10 bosons with linear forces in 3D

In the 3D continuum (ħ = 1), 10 bosons have H = Σ pᵢ²/2 + Σ rᵢⱼ, with 45 pairs. Bound the lowest energy E at zero total momentum.

Final and intermediate bounds are rounded outwards (lower ones down, upper ones up), with their coefficients rounded in the safe direction. Gaps come from the printed numbers.

1. Hall and Post's identity. At zero total momentum Σ pᵢ² = Σ (pᵢ − pⱼ)²/10, so H is 1/5 of a sum over pairs of h = −∇² + 5r.

2. A Coulomb envelope. Positive powers of r are convex in 1/r, so they lie above their tangents, and −∇² − g/r ≥ −g²/(2ℓ + 2)² at angular momentum ℓ.
Touching at r = 0.74, h ≥ −∇² + 7.4 − 2.738/r ≥ 7.4 − 2.738²/4 ≥ 5.525.
So E ≥ 9·5.525 ≥ 49.72.

3. Local energies. If φu > 0 and Q = r(h − ε)(φu)/φ ≥ 0, then h ≥ ε at that angular momentum, by Barta's inequality. The polynomial u is the series solution of Q = 0, cut off and rounded down.
ε = 6.0, φ = exp(−2r): Q = −ru″ − (2 − 4r)u′ + (4 − 10r + 5r²)u.
Then u = 1 + 2r gives Q ≥ 6r − 15r² + 10r³ ≥ 0, as 15² ≤ 4·6·10.
ε = 6.3, φ = exp(−3r): Q = −ru″ − (2 − 6r)u′ + (6 − 15.3r + 5r²)u.
Then u = 1 + 3r + 3.4r² gives Q ≥ 0.3r + 20.3r² − 37.1r³ + 17r⁴ ≥ 0, as 37.1² ≤ 4·20.3·17.
ε = 6.64, φ = exp(−3.3r): Q = −ru″ − (2 − 6.6r)u′ + (6.6 − 17.53r + 5r²)u.
Then u = 1 + 3.3r + 4.33r² + 2.74r³ gives Q ≥ 0.05r + 0.005r² + 12.93r³ − 26.39r⁴ + 13.7r⁵ ≥ 0, as 26.39² ≤ 4·12.93·13.7.
ε = 6.73, φ = exp(−3.7r): Q = −ru″ − (2 − 7.4r)u′ + (7.4 − 20.42r + 5r²)u.
Then u = 1 + 3.7r + 5.72r² + 4.70r³ + 2.04r⁴ gives Q ≥ 0.02r + 0.03r² + 0.0176r³ + 8.106r⁴ − 18.16r⁵ + 10.2r⁶ ≥ 0, as 18.16² ≤ 4·8.106·10.2.
The first polynomial gives E ≥ 9·6.0 = 54, and the last E ≥ 9·6.73 = 60.57.

4. A trial state. With all 10 in exp(−r²/2), the relative motion has the oscillator energy 27/2, half of it kinetic, and Σ⟨rᵢⱼ⟩ = 45·2√(2/π) ≤ 71.810.

5. The upper bound. Stretching that state by t gives ⟨H⟩ ≤ 27/(4t²) + 71.81t. At t = 0.57, E ≤ 61.71.

Result: 60.57 ≤ E ≤ 61.71. Relative to the trial state's kinetic energy, (27/4)/0.57² ≈ 20.8, the gaps are 57.6% (Coulomb envelope), 37.1% (first polynomial) and 5.5% (last polynomial). The pair's numerical solution, which guided each ε, would give 61.53 (uncertified).